Ising model on the bcc lattice, with J₁, J₂, J₃, W and h

The infinite bcc lattice consists of the integer points (x, y, z) with all three coordinates even or all odd, with metric R² = x² + y² + z². Each site has a spin σ = ±1, and H = Σ J σᵢσⱼ + Σ W σᵢσⱼσₖ − Σ h σᵢ, counting each pair once, with couplings labelled by symmetry class. W acts on every image of the triangle (0,0,0), (2,2,0), (1,1,1) (12 per site).

class | R² | example | pairs per site
1 | 3 | (0,0,0) to (1,1,1) | 4
2 | 4 | (0,0,0) to (2,0,0) | 3
3 | 8 | (0,0,0) to (2,2,0) | 6

Bound the ground-state energy per site, E₀, for (J₁, J₂, J₃, W, h) = (10, 8, −3, −1, 8), (−8, −4, 3, 2, 25), (3, −3, 1, 1, 1), (8, 5, 3, 1, 83) and (4, 1, 1, 1, 81).

With spatial averages M = ⟨σ⟩, C = ⟨σᵢσⱼ⟩ and T = ⟨σᵢσⱼσₖ⟩, the energy per site is E = 4J₁C₁ + 3J₂C₂ + 6J₃C₃ + 12WT − hM. An inequality that holds in every state of a small cluster can be averaged over all the cluster's symmetry images. That makes it a linear constraint on these moments in any configuration, periodic or not. Below, a, b, c, … are the values on a cluster's sites, in order, and brackets give the classes of their pairs. Each step adds a constraint that the last optimum violates, and minimizes E again. The steps were picked from a wider search, with the final certificate known.

For (10, 8, −3, −1, 8), E = −8M + 40C₁ + 24C₂ − 18C₃ − 12T. Term by term, E ≥ −102 at the moments (M, C₁, C₂, C₃, T) = (1, −1, −1, 1, 1).
On the pair a (0,0,0), b (2,0,0) [in class 2], L₁ = ⟨(1−a)(1−b)⟩ = 1 − 2M + C₂ ≥ 0. It was −2 at the last optimum; now linear programming gives E ≥ −94 at (0, −1, −1, 1, 1).
On the triangle a (0,0,0), b (2,0,0), c (1,1,1) [ac, bc in class 1; ab in 2], ⟨(a+b+c)²⟩ = 3 + 4C₁ + 2C₂ ≥ 1, as the sum is odd, so L₂ = 1 + 2C₁ + C₂ ≥ 0. It was −2; now E ≥ −54 at (1, −1, 1, 1, 1).
On (0,0,0), (1,1,1) [in class 1], L₃ = ⟨(1−a)(1−b)⟩ = 1 − 2M + C₁ ≥ 0. It was −2, but (1/3, −1/3, −1/3, 1, 1) still reaches −54.
On (0,0,0), (2,2,0), (1,1,1) [ab in class 3; abc in T], ⟨(1−a)(1+b)(1+c) + (1+a)(1−b)(1+c)⟩ = 2 + 2M − 2C₃ − 2T, so L₄ = 1 + M − C₃ − T ≥ 0. It was −2/3; now E ≥ −46 at (1/3, −1/3, −1/3, 1, 1/3).
On the tetrahedron a (0,0,0), b (2,0,0), c (1,−1,1), d (1,1,1) [ac, ad, bc, bd in 1; ab, cd in 2], ⟨(a+b+c+d−1)²⟩ = 5 − 8M + 8C₁ + 4C₂ ≥ 1, so L₅ = 1 − 2M + 2C₁ + C₂ ≥ 0. It was −2/3; now E ≥ −42 at (0, 0, −1, 1, 0).
The certificate is E + 42 = 10L₂ + 12L₄ + 10L₅ + 4(1 + C₂) + 6(1 − C₃), in which no term is negative. From above, a search of periodic cells suggests σ = −1 only where x + y + z ≡ 0, 1 mod 4 (4-site cell, B32 order). Per cell 8 of 16, 12 of 12 and 0 of 24 pairs are antiparallel, which matches the optimum, so E₀ = −42.
Relative to the ordering energy (a uniformly random configuration’s energy minus this one’s), 42, the gap went 143%, 124%, 29%, 29%, 9.5%, 0, and dropping one constraint reopens it to 48% (L₂), 29% (L₄) or 9.5% (L₅). For general couplings the multipliers are (4J₁ + 12W − h)/2 on L₂, −12W on L₄, (h − 12W)/2 on L₅, 3J₂ − 2J₁ on (1 + C₂) and 12W − 6J₃ on (1 − C₃). Varying J₃ alone, the proof holds for J₃ ≤ −2.

For (−8, −4, 3, 2, 25), E = −25M − 32C₁ − 12C₂ + 18C₃ + 24T. With L₁ to L₅, E ≥ −111 at (1, 1, 1, −1, −1).
On (0,0,0), (2,2,0) [in class 3], L₆ = ⟨(1−a)(1−b)⟩ = 1 − 2M + C₃ ≥ 0. It was −2; now E ≥ −86 at (0, 1, 1, −1, −1).
On (0,0,0), (2,2,0), (1,1,1) [ac, bc in 1; ab in 3], (a+b−c)² ≥ 1 gives L₇ = 1 − 2C₁ + C₃ ≥ 0. It was −2; now E ≥ −75 at (1, 1, 1, 1, −1).
On (0,0,0), (2,2,0), (1,1,1) [ac, bc in 1; ab in 3; abc in T], L₈ = ⟨(1−a)(1−b)(1+c)⟩ = 1 − M − 2C₁ + C₃ + T ≥ 0. It was −2; now E ≥ −119/3 at (1/3, −1/3, 1, −1/3, −1).
On (0,0,0), (2,0,0), (0,2,0) [ab, ac in 2; bc in 3], (b+c−a)² ≥ 1 gives L₉ = 1 − 2C₂ + C₃ ≥ 0. It was −4/3; now E ≥ −197/5 at (3/5, 1/5, 1, 1, −1).
On the sites of L₄, ⟨(1−a)(1+b)(1−c) + (1+a)(1−b)(1−c)⟩ = 2 − 2M − 2C₃ + 2T, so L₁₀ = 1 − M − C₃ + T ≥ 0. It was −8/5; now E ≥ −95/3 at (1/3, −1/3, 1/3, −1/3, −1).
On a (0,0,0), b (2,0,0), c (0,2,0), d (1,1,1), e (0,0,2), add these lines, whose means follow the arrows:
  2a + d − 2(b + c + e) → −3M
  2ad − 2(bd + cd + de) → −4C₁
  −4(ab + ac + ae) → −12C₂
  3(bc + be + ce) → 9C₃
  bcd + bde + cde → 3T
Over 2⁵ states the least sum is −7, so L₁₁ = 7 − 3M − 4C₁ − 12C₂ + 9C₃ + 3T ≥ 0. It was −8/3; now E ≥ −202/7 at (2/7, −2/7, 1/7, −2/7, −1).
On the centred tetrahedron a (0,0,0), b (2,2,0), c (1,1,1), d (2,0,2), e (0,2,2), add:
  2c − (a + b + d + e) → −2M
  −(ac + bc + cd + ce) → −4C₁
  ab + ad + ae + bd + be + de → 6C₃
  abc + acd + ace + bcd + bce + cde → 6T
Over 2⁵ states the least sum is −2, so L₁₂ = 1 − M − 2C₁ + 3C₃ + 3T ≥ 0. It was −18/7; now E ≥ −141/5 at (3/5, 1/5, 7/15, 1/5, −1/5).
The certificate is E + 141/5 = (4/5)L₃ + (141/10)L₈ + 6L₁₀ + L₁₁ + (3/10)L₁₂. Take σ = −1 only where 2x + z ≡ 0 mod 5 (5-site cell). Per cell 8 of 20, 4 of 15 and 12 of 30 pairs are antiparallel, which matches the optimum, so E₀ = −141/5.
Relative to the ordering energy, 141/5, the gap went 294%, 205%, 166%, 41%, 40%, 12%, 2.3%, 0, and dropping one constraint reopens it to 32% (L₈), 34% (L₁₀), 5.7% (L₁₁) or 2.3% (L₁₂). Dropping just L₃ costs nothing. As C₃ = 1/5 + (1/5)L₃ − (1/10)L₈ − (1/2)L₁₀ + (1/5)L₁₂, any configuration within ε of E₀ has 1/5 − (1/12)ε ≤ C₃ ≤ 1/5 + (2/3)ε.

For (3, −3, 1, 1, 1), E = −M + 12C₁ − 9C₂ + 6C₃ + 12T. With L₁ to L₁₂, E ≥ −26 at (−1, −1, 1, 1, −1).
On the sites of L₈, L₁₃ = ⟨(1+a)(1+b)(1+c)⟩ = 1 + 3M + 2C₁ + C₃ + T ≥ 0. It was −4; now E ≥ −252/13 at (3/13, −7/13, 7/13, 1/13, −9/13).
On the tetrahedron a (2,0,0), b (0,2,0), c (1,1,1), d (0,0,2) [ac, bc, cd in 1; ab, ad, bd in 3], ⟨(a+b+c+d−1)²⟩ = 5 − 8M + 6C₁ + 6C₃ ≥ 1, so L₁₄ = 2 − 4M + 3C₁ + 3C₃ ≥ 0. It was −4/13; now E ≥ −379/20 at (1/5, −1/2, 11/20, 1/10, −7/10).
On a (1,1,−1), b (0,0,0), c (2,0,0), d (0,2,0), e (1,−1,1), f (−1,1,1), add:
  3a → 3M
  be + bf + ce + df → 4C₁
  cd → C₃
  abe + abf + acd + ace + adf → 5T
Over 2⁶ states the least sum is −3, so L₁₅ = 3 + 3M + 4C₁ + C₃ + 5T ≥ 0. It was −9/5; now E ≥ −46/3 at (1/3, −1/3, 5/9, 1/9, −5/9).
The certificate is E + 46/3 = (17/6)L₃ + (9/2)L₉ + (7/6)L₁₀ + (1/6)L₁₄ + (13/6)L₁₅. Take σ = −1 only where z ≡ 0 mod 3 (3-site cell, C11b order). Per cell 8 of 12, 2 of 9 and 8 of 18 pairs are antiparallel, which matches the optimum, so E₀ = −46/3.
Relative to the ordering energy, 46/3, the gap went 70%, 26%, 24%, 0, and dropping one constraint reopens it to 2.3% (L₃), 17% (L₉), 7.9% (L₁₀) or 24% (L₁₅). Dropping just L₁₄ costs nothing. The simpler choice of σ = −1 only where x ≡ 0 mod 2 (2-site cell, B2 order) has moments (0, −1, 1, 1, 0), so the certificate's nonzero term is L₁₄ = 2, and it lies (1/6)·2 = 1/3 above the lower bound.

For (8, 5, 3, 1, 83), E = −83M + 32C₁ + 15C₂ + 18C₃ + 12T. With L₁ to L₁₅, E ≥ −87/2 at (1/2, 0, 0, 0, −1/6).
On the sites of L₈, L₁₆ = ⟨(1−a)(1−b)(1−c)⟩ = 1 − 3M + 2C₁ + C₃ − T ≥ 0. It was −1/3; now E ≥ −85/2 at (1/2, 0, 0, 1/6, −1/3).
On the octahedron a (1,1,−1), b (0,0,0), c (2,0,0), d (0,2,0), e (2,2,0), f (1,1,1) [ab, ac, ad, ae, bf, cf, df, ef in 1; af, bc, bd, ce, de in 2; be, cd in 3], ⟨(a+b+c+d+e+f−3)²⟩ = 15 − 36M + 16C₁ + 10C₂ + 4C₃ ≥ 1, so L₁₇ = 7 − 18M + 8C₁ + 5C₂ + 2C₃ ≥ 0. It was −5/3; now E ≥ −655/17 at (6/17, −5/17, 5/17, 2/17, −9/17).
On a (−1,−1,−1), b (1,1,−1), c (0,0,0), d (2,0,0), e (0,2,0), f (1,−1,1), g (−1,1,1), k (1,1,1), l (0,0,2), m (2,2,2), add:
  −2(a + m) − 7(b + d + e + f + g + l) − 12(c + k) → −70M
  8ck + 2(bc + bd + be + cf + cg + df + dk + eg + ek + fl + gl + kl) − 2(ac + km) → 28C₁
  4(bk + cd + ce + cl + fk + gk) → 24C₂
  2(ab + af + ag + dm + em + lm) + bf + bg + de + dl + el + fg → 18C₃
  2(abc + acf + acg + bcf + bcg + cfg + dek + dkl + dkm + ekl + ekm + klm) + bde + bdf + beg + dfl + egl + fgl → 30T
Over 2¹⁰ states the least sum is −34, so L₁₈ = 17 − 35M + 14C₁ + 12C₂ + 9C₃ + 15T ≥ 0. It was −48/17; now E ≥ −75/2 at (1/2, 0, 1/3, 1/6, −1/3).
The certificate is E + 75/2 = (93/8)L₃ + (17/6)L₁₂ + (63/32)L₁₆ + (17/8)L₁₇ + (35/96)L₁₈. Take σ = −1 only where 3x − z ≡ 0 mod 8 (4-site cell). Per cell 8 of 16, 4 of 12 and 10 of 24 pairs are antiparallel, which matches the optimum, so E₀ = −75/2.
Relative to the ordering energy, 75/2, the gap went 16%, 13%, 2.7%, 0, and dropping one constraint reopens it to 2.8% (L₁₂), 1.1% (L₁₆), 4.5% (L₁₇) or 2.7% (L₁₈). Dropping just L₃ costs nothing. As C₃ = 1/6 − (7/8)L₃ + (1/9)L₁₂ + (19/32)L₁₆ − (1/24)L₁₇ + (5/288)L₁₈, any configuration within ε of E₀ has 1/6 − (7/93)ε ≤ C₃ ≤ 1/6 + (19/63)ε.

For (4, 1, 1, 1, 81), E = −81M + 16C₁ + 3C₂ + 6C₃ + 12T. With L₁ to L₁₈, E ≥ −137/3 at (2/3, 1/3, 1/3, 1/3, 0).
On a cluster of 15 sites, optimized weights (not listed), checked on all 2¹⁵ states, give L₁₉ = 13 − 16M − 20C₁ + 9C₂ + 18T ≥ 0. It was −4/3; now E ≥ −181/4 at (3/4, 1/2, 1/2, 1/2, 1/4).
The certificate is E + 181/4 = (3/16)L₁ + (89/4)L₃ + (99/8)L₆ + (51/8)L₁₀ + (5/16)L₁₉. Take σ = −1 only at (0,0,0), with periods (2,2,2), (2,−2,2), (−2,2,2) (8-site cell). Per cell 8 of 32, 6 of 24 and 12 of 48 pairs are antiparallel, which matches the optimum, so E₀ = −181/4.
Relative to the ordering energy, 181/4, the gap went 0.92%, 0, and dropping one constraint reopens it to 0.18% (L₁), 0.13% (L₁₀) or 0.92% (L₁₉). Dropping just L₃ or L₆ costs nothing. The simpler choice of σ = −1 only where 2x + z ≡ 0 mod 5 (5-site cell) has moments (3/5, 1/5, 7/15, 1/5, −1/5), so the certificate's nonzero term is L₁ = 4/15, and it lies (3/16)·(4/15) = 1/20 above the lower bound.

The searches whose results were kept took 4 s.